Γ₈⊗(e + t₂) Jahn–Teller model with anharmonicity: lowest level of a sector

An electronic quartet is coupled to five degenerate vibrations aᵢ through Hermitian 4×4 matrices with ΓᵢΓₖ + ΓₖΓᵢ = 2δᵢₖ. Their number of quanta, N = Σaᵢ†aᵢ, has no cut-off, and in units of one quantum
H = N + 0.2N(N − 1) + ΣᵢΓᵢ(aᵢ + aᵢ†).
Enclose the lowest energy E among the states that H connects to a state with no quanta.

Bounds are rounded outwards (lower ones down, upper ones up). Gaps, misses and percentage errors come from the printed numbers.

With A = ΣΓᵢaᵢ, anticommutation gives AA† + A†A = 2N + 5. So repeated A† generates a chain from N = 0, along which A†A takes the values 0, 5, 2, 7, 4, …. In this chain d(n) = ⟨n|H|n⟩ and β(n) = ⟨n−1|H|n⟩², counting sites from 0.
d(2j) = 2j + 0.2(2j)(2j−1) = 0.8j² + 1.6j, β(2j) = 2j.
d(2j+1) = (2j+1) + 0.2(2j+1)(2j) = 0.8j² + 2.4j + 1, β(2j+1) = 2j+5.
Thus d = 0, 1, 2.4, 4.2, 6.4, 9, 12, 15.4, … and β = 0, 5, 2, 7, 4, 9, 6, 11, ….

For any weight q > 0, a link can lower the energy by at most qψ(n)² + (β/q)ψ(n−1)², by a completed square. So H ≥ diag R, with R(n) = d(n) − q(n) − β(n+1)/q(n+1) and q(0) = 0. The weights q(2j) = 1.25(2j) and q(2j+1) = 0.5(2j+5) give
R(2j) = 0.8j² + 1.6j − 1.25(2j) − 2 = 0.8j² − 0.9j − 2,
R(2j+1) = 0.8j² + 2.4j + 1 − 0.5(2j+5) − 0.8 = 0.8j² + 1.4j − 2.3.
So R = −2, −2.3, −2.1, −0.1, −0.6, … and E ≥ R(1) = −2.3.

Now keep sites 0 to 5 exact. For the tail, q(2j) = 1.6(2j) and q(2j+1) = 0.8(2j+5) give
R(2j) = 0.8j² + 1.6j − 1.6(2j) − 1.25 = 0.8j² − 1.6j − 1.25,
R(2j+1) = 0.8j² + 2.4j + 1 − 0.8(2j+5) − 0.625 = 0.8j² + 0.8j − 3.625.
Beyond site 5, R(n) ≥ R(6) = 1.15 ≥ x = −2.055, so there the pivots of H − x, eliminated inwards by p(n) = d(n) − x − β(n+1)/p(n+1), are at least q(n). From q(6) = 9.6, rounding down:
p(5): 11.055 − 6/9.6 → 10.43
p(4): 8.455 − 9/10.43 → 7.592
p(3): 6.255 − 4/7.592 → 5.728
p(2): 4.455 − 7/5.728 → 3.232
p(1): 3.055 − 2/3.232 → 2.436
p(0): 2.055 − 5/2.436 → 0.002
All are positive, so E ≥ −2.055. The state ψ = (50, −46, 20, −9, 2, −1) has Σψ² = 5102 and Σdψ² = 2116 + 960 + 340.2 + 25.6 + 9 = 3450.8, and the links subtract 2(2300√5 + 920√2 + 180√7 + 18√4 + 2√9) ≥ 13924.5, so ⟨H⟩ ≤ (3450.8 − 13924.5)/5102 ≤ −2.052.

The coupling lowers the level by S = d(0) − E ≈ 2.05. Each row is a separate certificate, whose pivots keep more digits than the worked ones.
last site kept | lower (pivots) | upper (chain cut there) | gap/S | time
1 | −2.06 | −1.79 | 0.13 | 3 ms
2 | −2.056 | −1.980 | 0.037 | 4 ms
3 | −2.0554 | −2.0456 | 0.0048 | 3 ms
4 | −2.0542 | −2.0527 | 7.3e-4 | 4 ms
6 | −2.0536289 | −2.0536249 | 2.0e-6 | 4 ms
7 | −2.053626902 | −2.053626828 | 3.6e-8 | 4 ms

The bound −2.3 misses by 12% of S, of which 82% is ⟨R⟩ − R(1) and 18% the dropped squares. Uncertified, ⟨N⟩ ≈ 0.627.

Second-order perturbation theory about site 0 gives 0 − 5/1 ≈ −5.000, which is too low by 144% of S. Fourth order adds (5/1²)(5/1 − 2/2.4) ≈ 20.833, and the sum, 15.833, is too high by 873% of S.

With the couplings scaled by λ, new round weights, and the miss and S taken from each row's upper bound:
λ | bound from the least R | E | its miss/S
0.25 | −0.3125 | [−0.2584, −0.2583] | 21%
0.5 | −1.000 | [−0.780, −0.779] | 28%
1.5 | −3.850 | [−3.499, −3.498] | 10%
2 | −5.800 | [−5.086, −5.085] | 14%
3 | −9.500 | [−8.648, −8.647] | 9.9%